Stability against breakup of charges (+1, +2, −1, −2) of masses (10, 3, 1, 1) in a plane

Four point charges move in a continuous plane, with H = Σ pᵢ²/2mᵢ + Σᵢ<ⱼ qᵢqⱼ/rᵢⱼ and ħ = 1. Particles 1 to 4 have charges +1, +2, −1, −2 and masses 10, 3, 1, 1. E is the bottom of the spectrum, at zero total momentum. Labels such as 13 name groups of particles. Is there a bound state, and by how much?

All bounds are rounded outwards (lower ones down, upper ones up), with T and the required −V rounded up. Percentages come from the printed numbers and, except the first trial function's, are rounded down.

By the HVZ theorem the continuum starts at the lowest breakup into two fragments. A trial energy proves binding only against lower bounds on those. A fragment with no attraction counts as 0, and a pair with attraction −g/r and ν = 1/mᵢ + 1/mⱼ has −2g²/ν. Triples are bounded below by a verified local energy (Barta) or by their pairs. Upper bounds come from Gaussians or from their own breakups. Rounded outwards:
13: g = 1, ν = 1.1, energy [−1.8182, −1.8181]
14: g = 2, ν = 1.1, energy [−7.2728, −7.2727]
23: g = 2, ν = 4/3, energy −6
24: g = 4, ν = 4/3, energy −24
123: [−6.0107, −6.0000], not shown to be below its pair 23
124: [−24.3808, −24.1771], at least 0.73% below its pair 24
134: [−7.2852, −7.2727], not shown to be below its pair 14
234: [−24.0656, −24.0000], not shown to be below its pair 24

The breakups are:
fragments | their charges | energy
13 + 24 | 0, 0 | [−25.8182, −25.8181]
124 + 3 | +1, −1 | [−24.3808, −24.1771]
234 + 1 | −1, +1 | [−24.0656, −24.0000]
14 + 23 | −1, +1 | [−13.2728, −13.2727]
134 + 2 | −2, +2 | [−7.2852, −7.2727]
123 + 4 | +2, −2 | [−6.0107, −6.0000]
12 + 34 | +3, −3 | 0
The lowest is 13 + 24.

A first trial function is exp(−Σ aᵢⱼrᵢⱼ²), with a₁₃ = 1.3, a₁₄ = 0.035, a₂₃ = 0.024, a₂₄ = 14 and the rest zero. Its kinetic energy is Σaν ≈ (1.3 × 1.1 + 0.035 × 1.1 + 0.024 × 4/3 + 14 × 4/3) ≈ 20.17. Each ⟨1/r⟩ is √(2π/Ω), where Ω is the pair's resistance in a network of conductances aᵢⱼ: Ω₁₂ = 17.10, Ω₁₃ = 0.7609, Ω₁₄ = 17.09, Ω₂₃ = 17.24, Ω₂₄ = 0.07136, Ω₃₄ = 17.23. The potential energy is 2 × 0.6062 − 2.874 − 2 × 0.6063 − 2 × 0.6037 − 4 × 9.383 + 2 × 0.6039 ≈ −40.41. The total, about −20.24, is 22% short of −25.8182.

Sums of such Gaussians, with every aᵢⱼ locally optimized as a random search adds terms, under a growing cap on their widths, give in ball arithmetic the upper bounds U. Margins are relative, and rounded down.
Gaussians | U | margin below −25.8182 | seconds
1 | −20.27 | −21.5% | 0.07
3 | −25.10 | −2.79% | 0.3
8 | −25.72 | −0.381% | 0.7
20 | −26.0996 | 1.08% | 1.4
60 | −26.2907 | 1.83% | 3.1
200 | −26.3089 | 1.90% | 12

U first passes −25.8182 with 20 Gaussians. The system is bound, by at least 0.490. A separate splitting of H into triples gives E ≥ −28.283, so the binding energy is at most 2.47.

In the last trial state (⟨1/r⟩ is rounded so as to raise the energy, and ⟨r⟩ is uncertified):
pairs | qᵢqⱼ | ⟨1/r⟩ | ⟨r⟩ | ⟨r⟩ of the pair alone
12 | +2 | 3.1004 | 0.510 | –
13 | −1 | 3.7116 | 0.518 | 0.550
14 | −2 | 3.9961 | 0.503 | 0.275
23 | −2 | 3.0253 | 0.661 | 0.333
24 | −4 | 11.526 | 0.176 | 0.167
34 | +2 | 2.5202 | 0.683 | –
Its potential energy is thus V ≤ −52.617, and its kinetic energy is found to be T ≤ 3.9397/m₁ + 18.272/m₂ + 2.1151/m₃ + 17.710/m₄. For other masses the same state, best dilated, gives E ≤ −V²/(4T). That proves binding if it's below each breakup whose fragments don't have opposite charges, since a 1/r tail binds any that do. For example:
change | T | E ≤ | those breakups ≥ | verdict
m₁ × 0.8 | 26.409 | −26.208 | −25.778 (13 + 24) | bound
m₁ × 1.25 | 26.231 | −26.386 | −25.852 (13 + 24) | bound
m₂ × 0.8 | 27.833 | −24.867 | −24.407 (13 + 24) | bound
m₂ × 1.25 | 25.092 | −27.583 | −27.082 (13 + 24) | bound
m₃ × 0.8 | 26.839 | −25.788 | −25.482 (13 + 24) | bound
m₃ × 1.25 | 25.887 | −26.736 | −26.223 (13 + 24) | bound
m₄ × 0.8 | 30.738 | −22.517 | −22.029 (13 + 24) | bound
m₄ × 1.25 | 22.768 | −30.399 | −30.054 (13 + 24) | bound
At the original masses it's enough that −V ≥ 52.126 > √(4 × 26.310 × 25.8182). The repulsions add up to at most 11.25 and can only raise thresholds, so they could all be 4.3% stronger.